A lower bound from an effective Hamiltonian: 6 electrons in 5 orbitals of cyclopropenone with its C3–C4 bond stretched to 1.90 Å

Cyclopropenone (C₃H₂O, SMILES O=C1C=C1, with its heavy atoms numbered from the left), with its C3–C4 bond stretched from 1.35 to 1.90 Å. Bond lengths in Å: O–C2 1.19; C2–C3, C2–C4 1.43. We keep 6 electrons in 5 localized RHF/6-31G orbitals, and freeze the other 22. Filled in the mean field: 1 = pz(O), 2 = π(O–C2), 3 = π(C2–C3–C4). Empty: 4 = π*(C3–C4), 5 = π*(O–C2).
H = Σ h_pq E_pq + ½ Σ (pq|rs) (E_pq E_rs − δ_qr E_ps), where E_pq = a†_p↑ a_q↑ + a†_p↓ a_q↓. It is defined by these rounded integrals, in millihartree, with h_pq = h_qp and (pq|rs) = (qp|rs) = (rs|pq). Any others are small, and are set to zero.
h11 = −2873, h22 = −2787, h33 = −1891, h44 = −1519, h55 = −2009, h14 = 36, h23 = −222, h25 = −332, h35 = 265
(11|11) = 713, (11|22) = 600, (11|33) = 254, (11|44) = 217, (11|55) = 424, (22|22) = 617, (22|33) = 272, (22|44) = 231, (22|55) = 448, (33|33) = 392, (33|44) = 392, (33|55) = 373, (44|44) = 448, (44|55) = 329, (55|55) = 488
(12|12) = 30, (14|14) = 2, (15|15) = 10, (23|23) = 17, (24|24) = 9, (25|25) = 118, (34|34) = 114, (35|35) = 70, (45|45) = 50
(11|14) = −17, (11|23) = 33, (11|25) = 147, (11|35) = −62, (22|14) = −13, (22|23) = 37, (22|25) = 138, (22|35) = −70, (33|14) = 5, (33|23) = 5, (33|25) = −61, (33|35) = −8, (44|14) = 7, (44|23) = −19, (44|25) = −56, (44|35) = 46, (55|14) = −3, (55|23) = 42, (55|25) = −9, (55|35) = −81
(12|15) = 14, (12|45) = −2, (13|34) = 3, (13|45) = 2, (14|23) = −2, (14|25) = −8, (14|35) = 3, (15|34) = 3, (15|45) = 2, (23|25) = −6, (23|35) = −34, (24|34) = −30, (24|45) = −21, (25|35) = 9, (34|45) = 72

The aim is a lower bound on the lowest singlet level of one symmetry from a small matrix. The search is for the few configurations that have to be treated exactly. The exact low levels and their states were computed first, by diagonalization. No proof relies on them, but they were used to pose the problem, and help to choose the symmetry, where to start, which bounds to try or keep and when to stop. A ket such as |u22d0⟩ is the normalized, spin-adapted configuration with those occupations n1, n2, …, where u and d are single electrons that raise and lower the running spin by ½ (Condon–Shortley phases, creators in orbital order). Numbers are shown rounded, so 0.00 need not be exactly zero, and bounds are rounded outwards. Any number whose inputs aren't all shown comes from unrounded values, and a list of the lowest or largest may stop within a tie.

Setting up
Every term of H conserves the parity of n1 + n4. E₁ ≤ E₂ ≤ … are the levels of H on the 28 singlet configurations of 6 electrons with n1 + n4 even.
Measure energies from ⟨22200|H|22200⟩ = 2h11 + 2h22 + 2h33 + (11|11) + (22|22) + (33|33) + 4(11|22) + 4(11|33) + 4(22|33) − 2(12|12) − 2(23|23) = −2·2873 − 2·2787 − 2·1891 + 713 + 617 + 392 + 4·600 + 4·254 + 4·272 − 2·30 − 2·17 = −8970. The mean field of |22200⟩, F_pq = h_pq + Σ_r n_r [(pq|rr) − ½(pr|rq)], has F11 = −482, F22 = −473, F33 = −464, F44 = 36, F55 = 283 and F23 = −114, with the rest at most 2 in size.
The lowest diagonal energies:
  |22200⟩ at 0
  ⟨u22d0|H|u22d0⟩ = F44 − F11 − (11|44) + 2(14|14) = 36 + 482 − 217 + 2·2 = 305 (pz(O) → π*(C3–C4))
  ⟨22020|H|22020⟩ = 2F44 − 2F33 + (33|33) + (44|44) − 4(33|44) + 2(34|34) = 2·36 + 2·464 + 392 + 448 − 4·392 + 2·114 = 500 (π(C2–C3–C4)² → π*(C3–C4)²)
  ⟨22u0d|H|22u0d⟩ = F55 − F33 − (33|55) + 2(35|35) = 283 + 464 − 373 + 2·70 = 514 (π(C2–C3–C4) → π*(O–C2))
  |2u20d⟩ at 544, |u2dud⟩ at 590

Round 1
Gershgorin's theorem, with positive weights w, comes from a square (w_g c_f ± w_f c_g)² in the amplitudes of each two coupled configurations. Outside a chosen model space, it puts H above the diagonal matrix G_f = H_ff − R_f/w_f, with R_f = Σ |H_fg| w_g over the others outside. If the model space has m configurations, then by min-max level m + 1 is at least the lowest row G_f.
Take |22200⟩ as the model space. To reach a target t, start at w = 1 and keep raising each weight to the first whole number above R_f/(H_ff − t).
Take the target t = −30, the best for the fold below of ten that were tried, each raised by bisection as far as limited weights allow. Five rows fall short, the worst needing 831/335 = 2.5 for |u22d0⟩, 680/574 = 1.2 for |2u20d⟩ and 918/653 = 1.4 for |2ud20⟩. The weights settle at 8 for |u22d0⟩; 4 for |u2dud⟩ and |uu2dd⟩; 3 for |ud2ud⟩ and |u02d2⟩; 2 for 9 more; 1 elsewhere. For example:
  |u22d0⟩: 305 − (208·4 to |uu2dd⟩ + 170·3 to |ud2ud⟩ + 1265 to 13 others)/8 = −21
Let i and j run over a model space, and on the span of the other configurations let H be at least a diagonal matrix with entries b_f > e. Completing the square in their amplitudes folds them into the effective Hamiltonian M_ij = H_ij − Σ_f H_if H_fj/(b_f − e) (Löwdin's partitioning). As H − e has no more negative eigenvalues than M − e, and M falls as e rises, level k is at least the lesser of e and M's k-th eigenvalue.
Fold into |22200⟩, with b_f = G_f and e = −148. This e is a round value near the best one, which was found numerically. The largest terms:
  |22020⟩: coupling 114; H_ff = 500, b_f − e = 234
  |22002⟩: coupling 70; H_ff = 1022, b_f − e = 579
  |2ud20⟩: coupling 42; H_ff = 623, b_f − e = 164
  |20202⟩: coupling 118; H_ff = 1061, b_f − e = 196
Then:
  M11 = 0 − 118²/196 − 114²/234 − 42²/164 − … = −148.91
So E₁ ≥ −149.
A configuration with the coupling v to M's eigenvector costs the bound v²/(b_f − e), against a second-order estimate of v²/(H_ff − e). Moving it into the model space should save about the difference, but moving in a low configuration may instead raise every b_f.
Candidates:
  |22020⟩: H_ff = 500, v = 114, cost 55, estimate 20
  |20202⟩: H_ff = 1061, v = 118, cost 71, estimate 12
  |u22d0⟩: H_ff = 305, v = 0, cost 0, estimate 0
  |u2dud⟩: H_ff = 590, v = −6, cost 0.16, estimate 0.049
Moving in each one, with a new scan of the targets for each:
  |22020⟩, with t = −20: E₁ ≥ −131
  |20202⟩, with t = −30: E₁ ≥ −107
  |u22d0⟩, with t = 120: E₁ ≥ −115
  |u2dud⟩, with t = 30: E₁ ≥ −122

Round 2
Take |22200⟩ and |20202⟩ as the model space.
Take the target t = −30. Four rows fall short, the worst needing 831/335 = 2.5 for |u22d0⟩, 918/653 = 1.4 for |2ud20⟩ and 1094/1041.5 = 1.1 for |uu2dd⟩. The weights settle at 8 for |u22d0⟩; 4 for |u2dud⟩ and |uu2dd⟩; 3 for |ud2ud⟩ and |u02d2⟩; 2 for 9 more; 1 elsewhere. For example:
  |u22d0⟩: 305 − (208·4 to |uu2dd⟩ + 170·3 to |ud2ud⟩ + 1265 to 13 others)/8 = −21
Fold into |22200⟩ and |20202⟩, with b_f = G_f and e = −107. The largest terms:
  |22020⟩: couplings 114, 0; H_ff = 500, b_f − e = 193
  |2u20d⟩: couplings −2.8, −211; H_ff = 544, b_f − e = 241
  |2ud20⟩: couplings 42, 0; H_ff = 623, b_f − e = 123
  |2ud02⟩: couplings −13, −107; H_ff = 826, b_f − e = 381
  |20u2d⟩: couplings 0, −102; H_ff = 1378, b_f − e = 389
Then:
  M11 = 0 − 114²/193 − 42²/123 − 70²/555 − … = −93.9
  M22 = 1061 − 211²/241 − 107²/381 − 102²/389 − … = 791.6
  M12 = 118 − 13·107/381 − 2.8·211/241 − 70·17/555 + … = 105.9
M's lower triangle:
  |22200⟩: −93.9
  |20202⟩: 105.9, 791.6
Its eigenvalues are −106.4 and 804.1. So E₁ ≥ −107.
The eigenvector for E₁ is (0.99, −0.12). Candidates:
  |22020⟩: H_ff = 500, v = 113, cost 66, estimate 21
  |22002⟩: H_ff = 1022, v = 67.5, cost 8.2, estimate 4.0
  |2ud20⟩: H_ff = 623, v = 42, cost 14, estimate 2.4
  |u22d0⟩: H_ff = 305, v = 0, cost 0, estimate 0
  |u2dud⟩: H_ff = 590, v = −5.96, cost 0.20, estimate 0.051
Moving in each pair, with a new scan of the targets for each:
  |22020⟩ and |22002⟩, with t = −20: E₁ ≥ −79.5
  |22020⟩ and |2ud20⟩, with t = −20: E₁ ≥ −83.6
  |22020⟩ and |u22d0⟩, with t = 230: E₁ ≥ −75.2
  |22020⟩ and |u2dud⟩, with t = 40: E₁ ≥ −76.6
  |22002⟩ and |2ud20⟩, with t = −20: E₁ ≥ −108.8
  |22002⟩ and |u22d0⟩, with t = 150: E₁ ≥ −77.3
  |22002⟩ and |u2dud⟩, with t = −30: E₁ ≥ −84.6
  |2ud20⟩ and |u22d0⟩, with t = 0.2 H_ff + 180: E₁ ≥ −90.4
  |2ud20⟩ and |u2dud⟩, with t = −30: E₁ ≥ −107.6
  |u22d0⟩ and |u2dud⟩, with t = 140: E₁ ≥ −91.5

Round 3
Take |22200⟩, |20202⟩, |22020⟩ and |u22d0⟩ as the model space.
Take the target t = 230. Six rows fall short, the worst needing 456/314 = 1.5 for |2u20d⟩, 497/360 = 1.4 for |u2dud⟩ and 739/393 = 1.9 for |2ud20⟩. The weights settle at 8 for |2ud20⟩; 7 for |2u20d⟩; 6 for |22u0d⟩; 4 for |u2dud⟩, |2u02d⟩, |20220⟩ and |20u2d⟩; 2 to 3 for 13 more; 1 elsewhere. For example:
  |2ud20⟩: 623 − (238·4 to |20u2d⟩ + 225·4 to |20220⟩ + 1215 to 12 others)/8 = 240
Fold into |22200⟩, |20202⟩, |22020⟩ and |u22d0⟩, with b_f = G_f and e = −75.2. The largest terms:
  |2u20d⟩: couplings −2.8, −211, 0, −14; H_ff = 544, b_f − e = 326
  |2ud20⟩: couplings 42, 0, −180, 0; H_ff = 623, b_f − e = 315
  |20022⟩: couplings 0, 114, 118, 0; H_ff = 1573, b_f − e = 709
  |u2dud⟩: couplings −6, 0, 1, −127; H_ff = 590, b_f − e = 387
  |uu2dd⟩: couplings 14, 14, 0, 208; H_ff = 1011.5, b_f − e = 417
  |ud2ud⟩: couplings 8, 4, 0, 170; H_ff = 1032.5, b_f − e = 334
Then:
  M11 = 0 − 70²/416 − 42²/315 − 14²/417 − … = −19.2
  M22 = 1061 − 211²/326 − 107²/366 − 102²/487 − … = 843.2
  M33 = 500 − 180²/315 − 102²/336 − 118²/709 − … = 339.9
  M44 = 305 − 208²/417 − 170²/334 − 127²/387 − … = 34.8
  M23 = 0 − 114·118/709 − 8.5·102/336 − 17·50/416 + … = −27.4
M's lower triangle:
  |22200⟩: −19.16
  |20202⟩: 107.3, 843.2
  |22020⟩: 129.9, −27.4, 339.9
  |u22d0⟩: −13.3, −22.6, −4.1, 34.8
Its eigenvalues are −75.2, 34.6, 382.0 and 857.3. So E₁ ≥ −75.2.
The eigenvector for E₁ is (0.94, −0.12, −0.30, 0.08). Candidates:
  |22002⟩: H_ff = 1022, v = 49, cost 5.8, estimate 2.2
  |2u20d⟩: H_ff = 544, v = 21, cost 1.3, estimate 0.71
  |2ud20⟩: H_ff = 623, v = 94, cost 28, estimate 13
  |20022⟩: H_ff = 1573, v = −49, cost 3.4, estimate 1.5
Moving in each pair, with a new scan of the targets for each:
  |22002⟩ and |2u20d⟩, with t = 310: E₁ ≥ −66.9
  |22002⟩ and |2ud20⟩, with t = 250: E₁ ≥ −61.5
  |22002⟩ and |20022⟩, with t = 270: E₁ ≥ −66.5
  |2u20d⟩ and |2ud20⟩, with t = 250: E₁ ≥ −62.6
  |2u20d⟩ and |20022⟩, with t = 330: E₁ ≥ −66.5
  |2ud20⟩ and |20022⟩, with t = 240: E₁ ≥ −64.7

Round 4
Take |22200⟩, |20202⟩, |22020⟩, |u22d0⟩, |22002⟩ and |2ud20⟩ as the model space.
Take the target t = 250. Four rows fall short, the worst needing 335/294 = 1.1 for |2u20d⟩, 493/340 = 1.45 for |u2dud⟩ and 882/761.5 = 1.2 for |uu2dd⟩. The weights settle at 3 for |u2dud⟩ and |uu2dd⟩; 2 for |22u0d⟩, |2u20d⟩, |u2udd⟩, |u20d2⟩, |ud2ud⟩, |uudd2⟩ and |u02d2⟩; 1 elsewhere. For example:
  |u2dud⟩: 590 − (113.5·2 to |ud2ud⟩ + 84·2 to |uudd2⟩ + 498 to 14 others)/3 = 292
Fold into |22200⟩, |20202⟩, |22020⟩, |u22d0⟩, |22002⟩ and |2ud20⟩, with b_f = G_f and e = −61.5. The largest terms:
  |22u0d⟩: couplings −1.4, 8.5, 102, 4, −105, 21; H_ff = 514, b_f − e = 384
  |2u20d⟩: couplings −2.8, −211, 0, −14, 48, −72; H_ff = 544, b_f − e = 366
  |20220⟩: couplings 9, 50, 17, 0, 0, −225; H_ff = 1177, b_f − e = 771
  |20u2d⟩: couplings 0, −102, −8.5, 0, 0, −238; H_ff = 1378, b_f − e = 841
  |u2dud⟩: couplings −6, 0, 1, −127, 1, 2.8; H_ff = 590, b_f − e = 354
  |uu2dd⟩: couplings 14, 14, 0, 208, 0, −3.7; H_ff = 1011.5, b_f − e = 502
  |ud2ud⟩: couplings 8, 4, 0, 170, 0, −0.71; H_ff = 1032.5, b_f − e = 470
Then:
  M11 = 0 − 14²/502 − 13²/509 − 10²/700 − … = −1.2
  M22 = 1061 − 211²/366 − 107²/509 − 102²/841 − … = 887.5
  M33 = 500 − 102²/384 − 118²/1155 − 17²/771 − … = 460.1
  M44 = 305 − 208²/502 − 170²/470 − 127²/354 − … = 75.4
  M26 = 0 − 211·72/366 − 102·238/841 + 50·225/771 + … = −46.7
M's lower triangle:
  |22200⟩: −1.23
  |20202⟩: 112.3, 887.5
  |22020⟩: 114.2, −16.0, 460.1
  |u22d0⟩: −11.1, −19.3, −3.9, 75.4
  |22002⟩: 68.4, 32.9, 77.4, 5.0, 975.9
  |2ud20⟩: 46.0, −46.7, −182.1, −0.2, 13.5, 447.2
Its lowest eigenvalues are −61.5, 75.0, 301.4, 630.3 and 889.7. So E₁ ≥ −61.5.
The eigenvector for E₁ is (0.93, −0.12, −0.27, 0.05, −0.04, −0.19). Candidates:
  |22u0d⟩: H_ff = 514, v = −30, cost 2.3, estimate 1.6
  |2u20d⟩: H_ff = 544, v = 34.4, cost 3.2, estimate 2.0
  |20220⟩: H_ff = 1177, v = 40.7, cost 2.1, estimate 1.3
  |20u2d⟩: H_ff = 1378, v = 60, cost 4.3, estimate 2.5
Moving in each pair, with a new scan of the targets for each:
  |22u0d⟩ and |2u20d⟩, with t = 250: E₁ ≥ −59.70
  |22u0d⟩ and |20220⟩, with t = 350: E₁ ≥ −59.81
  |22u0d⟩ and |20u2d⟩, with t = 350: E₁ ≥ −58.48
  |2u20d⟩ and |20220⟩, with t = 250: E₁ ≥ −58.91
  |2u20d⟩ and |20u2d⟩, with t = 250: E₁ ≥ −58.53
  |20220⟩ and |20u2d⟩, with t = 250: E₁ ≥ −58.29

Round 5
Take |22200⟩, |20202⟩, |22020⟩, |u22d0⟩, |22002⟩, |2ud20⟩, |20220⟩ and |20u2d⟩ as the model space.
Take the target t = 250. Three rows fall short, needing 493/340 = 1.45 for |u2dud⟩, 463/436 = 1.1 for |u2udd⟩ and 882/761.5 = 1.2 for |uu2dd⟩. The weights settle at 3 for |u2dud⟩ and |uu2dd⟩; 2 for |22u0d⟩, |2u20d⟩, |u2udd⟩, |u20d2⟩, |ud2ud⟩, |uudd2⟩ and |u02d2⟩; 1 elsewhere. For example:
  |u2dud⟩: 590 − (113.5·2 to |ud2ud⟩ + 84·2 to |uudd2⟩ + 498 to 14 others)/3 = 292
Fold into |22200⟩, |20202⟩, |22020⟩, |u22d0⟩, |22002⟩, |2ud20⟩, |20220⟩ and |20u2d⟩, with b_f = G_f and e = −58.29. The largest terms:
  |22u0d⟩: couplings −1.4, 8.5, 102, 4, −105, 21, 0, 9; H_ff = 514, b_f − e = 385
  |2u20d⟩: couplings −2.8, −211, 0, −14, 48, −72, −30, 30; H_ff = 544, b_f − e = 393
  |2ud02⟩: couplings −13, −107, 0, 0, −62, 50, 0, 21; H_ff = 826, b_f − e = 527
  |2u02d⟩: couplings 0, 0, −7.1, 0, 30, 85, −48, −113; H_ff = 1050, b_f − e = 487
  |20022⟩: couplings 0, 114, 118, 0, 9, 13, 70, 113; H_ff = 1573, b_f − e = 1335
  |u2dud⟩: couplings −6, 0, 1, −127, 1, 2.8, 0, 0; H_ff = 590, b_f − e = 351
  |uu2dd⟩: couplings 14, 14, 0, 208, 0, −3.7, 0, 0; H_ff = 1011.5, b_f − e = 499
  |ud2ud⟩: couplings 8, 4, 0, 170, 0, −0.71, −4, 0; H_ff = 1032.5, b_f − e = 469
Then:
  M11 = 0 − 14²/499 − 13²/527 − 10²/697 − … = −1.11
  M22 = 1061 − 211²/393 − 107²/527 − 114²/1335 − … = 913.60
  M33 = 500 − 102²/385 − 118²/1335 − 7.1²/487 − … = 462.37
  M44 = 305 − 208²/499 − 170²/469 − 127²/351 − … = 74.48
  M26 = 0 − 211·72/393 + 107·50/527 − 114·13/1335 + … = −29.88
M's lower triangle:
  |22200⟩: −1.11
  |20202⟩: 113.04, 913.596
  |22020⟩: 114.39, −12.31, 462.37
  |u22d0⟩: −11.17, −18.83, −3.88, 74.48
  |22002⟩: 68.48, 31.60, 77.24, 4.87, 977.59
  |2ud20⟩: 43.36, −29.88, −185.05, 0.04, 15.11, 588.43
  |20220⟩: 8.68, 28.21, 10.12, −1.56, 6.10, −222.58, 1162.96
  |20u2d⟩: 0.76, −91.48, −22.50, 0.02, 7.37, −215.43, 201.56, 1336.93
Its lowest eigenvalues are −58.28, 74.20, 322.295, 645.58 and 875.42. So E₁ ≥ −58.29.

A trial state for E₁
Let ψ be the normalized lowest state in a trial space of selected configurations, with the mean μ (an upper bound), the residual r = (H − μ)ψ and the variance σ² = |r|². Select |22200⟩, |20202⟩, |22020⟩, |u22d0⟩, |22002⟩, |2ud20⟩, |20220⟩ and |20u2d⟩. Then μ = −51.2 and σ² = 3850. Here ψ = 0.95|22200⟩ − 0.24|22020⟩ − 0.14|2ud20⟩ − 0.10|20202⟩ − 0.05|22002⟩ − 0.03|20u2d⟩ − 0.02|20220⟩ + ….
The largest |r| are 47 on |20022⟩, 26 on |2u20d⟩ and 25 on |22u0d⟩. Add all above 20, which takes the trial space from eight to 11 configurations. Then μ = −55.7 and σ² = 797.

Result
So E₁ lies in [−58.29, −55.7], a window of 2.59. Diagonalization gives E₁ = −56.746 and E₂ = 138 (computed).

A second case: 7 electrons in a doublet, with the same Hamiltonian

The aim is a lower bound on the lowest doublet level of one symmetry from a small matrix. The search is for the few configurations that have to be treated exactly. Again the exact levels and states were used to pose the problem, and help to choose the symmetry, where to start, which bounds to try or keep and when to stop.

Setting up
Every term of H conserves the parity of n1 + n4. E₁ ≤ E₂ ≤ … are the levels of H on the 20 doublet configurations of 7 electrons with n1 + n4 odd.
Measure energies from ⟨222u0|H|222u0⟩ = −8934. The mean field of |222u0⟩ has F11 = −266, F22 = −246.5, F33 = −129, F44 = 260, F55 = 587, F23 = −118, F25 = −47.5 and F35 = 9, with the rest at most 3.5 in size.
The lowest diagonal energies:
  |222u0⟩ at 0
  ⟨22uud|H|22uud⟩ = F55 − F33 − (33|55) − ½(34|34) + 1.5(35|35) + (45|45) = 587 + 129 − 373 − ½·114 + 1.5·70 + 50 = 441 (π(C2–C3–C4) → π*(O–C2))
  ⟨2u2du|H|2u2du⟩ = F55 − F22 − (22|55) + 1.5(24|24) + ½(25|25) = 587 + 246.5 − 448 + 1.5·9 + ½·118 = 458 (π(O–C2) → π*(O–C2))
  |u2220⟩ at 534

Round 1
Take |222u0⟩ as the model space.
Take the target t = 10, the best for the fold below of ten that were tried, each raised by bisection as far as limited weights allow. Two rows fall short, needing 889/524 = 1.7 for |u2220⟩ and 621/598 = 1.0 for |2u2ud⟩. The weights settle at 3 for |u2220⟩; 2 for |22uud⟩, |2u2du⟩, |2u2ud⟩, |u2202⟩, |u2d2u⟩, |u2u2d⟩, |ud22u⟩ and |uu22d⟩; 1 elsewhere. For example:
  |u2220⟩: 534 − (277·2 to |uu22d⟩ + 180·2 to |ud22u⟩ + 655 to 12 others)/3 = 11
Solving numerically puts the best energy e for the fold below near −100. For comparison, first take e = 0.
Fold into |222u0⟩, with b_f = G_f and e = 0. The largest terms:
  |22uud⟩: coupling −55; H_ff = 441, b_f − e = 212
  |22udu⟩: coupling 70; H_ff = 549, b_f − e = 326
  |2u2ud⟩: coupling 71; H_ff = 608, b_f − e = 198
  |202u2⟩: coupling 118; H_ff = 1216, b_f − e = 176
Then:
  M11 = 0 − 118²/176 − 71²/198 − 70²/326 − … = −152.23
So E₁ ≥ −152.3. As e falls from 0, M rises at the rate Σ H_1f²/(b_f − e)² = 1.11 at first, so the two meet below −152/2.11 = −72, rounded up.
Fold into |222u0⟩, with b_f = G_f and e = −100. The largest terms:
  |22uud⟩: coupling −55; H_ff = 441, b_f − e = 312
  |22udu⟩: coupling 70; H_ff = 549, b_f − e = 426
  |2u2ud⟩: coupling 71; H_ff = 608, b_f − e = 298
  |202u2⟩: coupling 118; H_ff = 1216, b_f − e = 276
Then:
  M11 = 0 − 118²/276 − 71²/298 − 70²/426 − … = −100.1
So E₁ ≥ −100.1.
Candidates:
  |220u2⟩: H_ff = 960, v = 70, cost 9.7, estimate 4.6
  |2u2ud⟩: H_ff = 608, v = 71, cost 17, estimate 7.1
  |202u2⟩: H_ff = 1216, v = 118, cost 50, estimate 11
  |u2220⟩: H_ff = 534, v = −7, cost 0.44, estimate 0.077
  |uu22d⟩: H_ff = 1335, v = 9.8, cost 0.22, estimate 0.067
Moving in each pair, with a new scan of the targets for each, but keeping equal weights where they do nearly as well:
  |220u2⟩ and |2u2ud⟩, with t = 10: E₁ ≥ −51.4
  |220u2⟩ and |202u2⟩, with t = 130: E₁ ≥ −54.3
  |220u2⟩ and |u2220⟩, with t = 0.3 H_ff + 90: E₁ ≥ −77.7
  |220u2⟩ and |uu22d⟩, with t = 240: E₁ ≥ −77.8
  |2u2ud⟩ and |202u2⟩, with t = 10: E₁ ≥ −51.3
  |2u2ud⟩ and |u2220⟩, with equal weights: E₁ ≥ −53.6
  |2u2ud⟩ and |uu22d⟩, with t = 200: E₁ ≥ −55.2
  |202u2⟩ and |u2220⟩, with t = 0.3 H_ff + 140: E₁ ≥ −51.9
  |202u2⟩ and |uu22d⟩, with t = 190: E₁ ≥ −52.9
  |u2220⟩ and |uu22d⟩, with t = 0.5 H_ff − 60: E₁ ≥ −78.4

Round 2
Take |222u0⟩, |2u2ud⟩ and |202u2⟩ as the model space.
Take the target t = 10. One row falls short, needing 882/524 = 1.7 for |u2220⟩. The weights settle at 3 for |u2220⟩; 2 for |u2202⟩, |u2d2u⟩, |u2u2d⟩, |ud22u⟩ and |uu22d⟩; 1 elsewhere. For example:
  |u2220⟩: 534 − (277·2 to |uu22d⟩ + 180·2 to |ud22u⟩ + 632 to 11 others)/3 = 19
Fold into |222u0⟩, |2u2ud⟩ and |202u2⟩, with b_f = G_f and e = −51.3. The largest terms:
  |22uud⟩: couplings −55, 104.5, −7.3; H_ff = 441, b_f − e = 258
  |22udu⟩: couplings 70, 7.8, −4.2; H_ff = 549, b_f − e = 450
  |2u2du⟩: couplings 11, 59, 160; H_ff = 458, b_f − e = 265
  |2uud2⟩: couplings 0, 94, −37; H_ff = 961.5, b_f − e = 774
  |2udu2⟩: couplings −13, −28, −113; H_ff = 872.5, b_f − e = 621
Then:
  M11 = 0 − 55²/258 − 70²/450 − 70²/702 − … = −31.5
  M22 = 608 − 104.5²/258 − 59²/265 − 94²/774 − … = 535.3
  M33 = 1216 − 160²/265 − 113²/621 − 25²/186 − … = 1092.1
  M23 = 225.4 − 59·160/265 − 28·113/621 + 94·37/774 + … = 191.2
  M12 = 71.0 + 55·104.5/258 + 70·42/702 − 11·59/265 + … = 92.0
M's lower triangle:
  |222u0⟩: −31.52
  |2u2ud⟩: 92.0, 535.3
  |202u2⟩: 105.7, 191.2, 1092.15
Its eigenvalues are −51.3, 481.9 and 1165.3. So E₁ ≥ −51.3.
The eigenvector for E₁ is (0.99, −0.13, −0.07). Candidates:
  |22uud⟩: H_ff = 441, v = −67.8, cost 18, estimate 9.3
  |22udu⟩: H_ff = 549, v = 68.5, cost 10, estimate 7.8
  |220u2⟩: H_ff = 960, v = 73.55, cost 7.7, estimate 5.35
  |u2220⟩: H_ff = 534, v = −5.95, cost 0.50, estimate 0.060
  |uu22d⟩: H_ff = 1335, v = 7.2, cost 0.12, estimate 0.037
Moving in each pair, with a new scan of the targets for each, but keeping equal weights where they do nearly as well:
  |22uud⟩ and |22udu⟩, with t = 20: E₁ ≥ −44.70
  |22uud⟩ and |220u2⟩, with t = 10: E₁ ≥ −44.74
  |22uud⟩ and |u2220⟩, with equal weights: E₁ ≥ −45.15
  |22uud⟩ and |uu22d⟩, with t = 200: E₁ ≥ −45.75
  |22udu⟩ and |220u2⟩, with t = 20: E₁ ≥ −46.20
  |22udu⟩ and |u2220⟩, with t = 370: E₁ ≥ −46.70
  |22udu⟩ and |uu22d⟩, with t = 300: E₁ ≥ −47.21
  |220u2⟩ and |u2220⟩, with t = 370: E₁ ≥ −45.21
  |220u2⟩ and |uu22d⟩, with t = 200: E₁ ≥ −47.10
  |u2220⟩ and |uu22d⟩, with t = 0.3 H_ff + 210: E₁ ≥ −47.61

Round 3
Take |222u0⟩, |2u2ud⟩, |202u2⟩, |22uud⟩ and |22udu⟩ as the model space.
Take the target t = 20. One row falls short, needing 877/514 = 1.7 for |u2220⟩. The weights settle at 3 for |u2220⟩; 2 for |u2202⟩, |u2d2u⟩, |u2u2d⟩, |ud22u⟩ and |uu22d⟩; 1 elsewhere. For example:
  |u2220⟩: 534 − (277·2 to |uu22d⟩ + 179.6·2 to |ud22u⟩ + 627 to 9 others)/3 = 21
Fold into |222u0⟩, |2u2ud⟩, |202u2⟩, |22uud⟩ and |22udu⟩, with b_f = G_f and e = −44.7. The largest terms:
  |220u2⟩: couplings 70, −42, 17, 122, −31; H_ff = 960, b_f − e = 849
  |2u2du⟩: couplings 11, 59, 160, 7.8, 35.5; H_ff = 458, b_f − e = 301
  |2uud2⟩: couplings 0, 94, −37, 11.5, 16; H_ff = 961.5, b_f − e = 796
  |2udu2⟩: couplings −13, −28, −113, 42, 3.5; H_ff = 872.5, b_f − e = 660
  |u2220⟩: couplings −7, −7.3, 0, 1.2, 3.5; H_ff = 534, b_f − e = 65
  |u0222⟩: couplings 0, −9.8, −25, 0, 0; H_ff = 2237, b_f − e = 179
Then:
  M11 = 0 − 70²/849 − 7²/65 − 11²/301 − … = −7.63
  M22 = 608 − 59²/301 − 94²/796 − 42²/849 − … = 580.02
  M33 = 1216 − 160²/301 − 113²/660 − 25²/179 − … = 1105.36
  M44 = 441 − 122²/849 − 42²/660 − 7.8²/301 − … = 420.02
  M23 = 225.35 − 59·160/301 − 28·113/660 + 94·37/796 + … = 192.44
M's lower triangle:
  |222u0⟩: −7.63
  |2u2ud⟩: 70.46, 580.02
  |202u2⟩: 107.91, 192.44, 1105.36
  |22uud⟩: −64.59, 109.50, −6.21, 420.02
  |22udu⟩: 71.57, −1.99, −21.11, 20.40, 542.87
Its eigenvalues are −44.69, 365.98, 546.92, 590.18 and 1182.25. So E₁ ≥ −44.7.

A trial state for E₁
Select |222u0⟩, |2u2ud⟩, |202u2⟩, |22uud⟩ and |22udu⟩. Then μ = −32.9 and σ² = 8840. Here ψ = 0.97|222u0⟩ + 0.14|22uud⟩ − 0.12|22udu⟩ − 0.10|2u2ud⟩ − 0.07|202u2⟩.
The largest |r| are 92 on |220u2⟩, 9.9 on |2u2du⟩ and 7.7 on |uu22d⟩. Add all above 50, which takes the trial space from five to six configurations. Then μ = −41.69 and σ² = 498.

Result
So E₁ lies in [−44.7, −41.6], a window of 3.1. Diagonalization gives E₁ = −42.270 and E₂ = 331 (computed).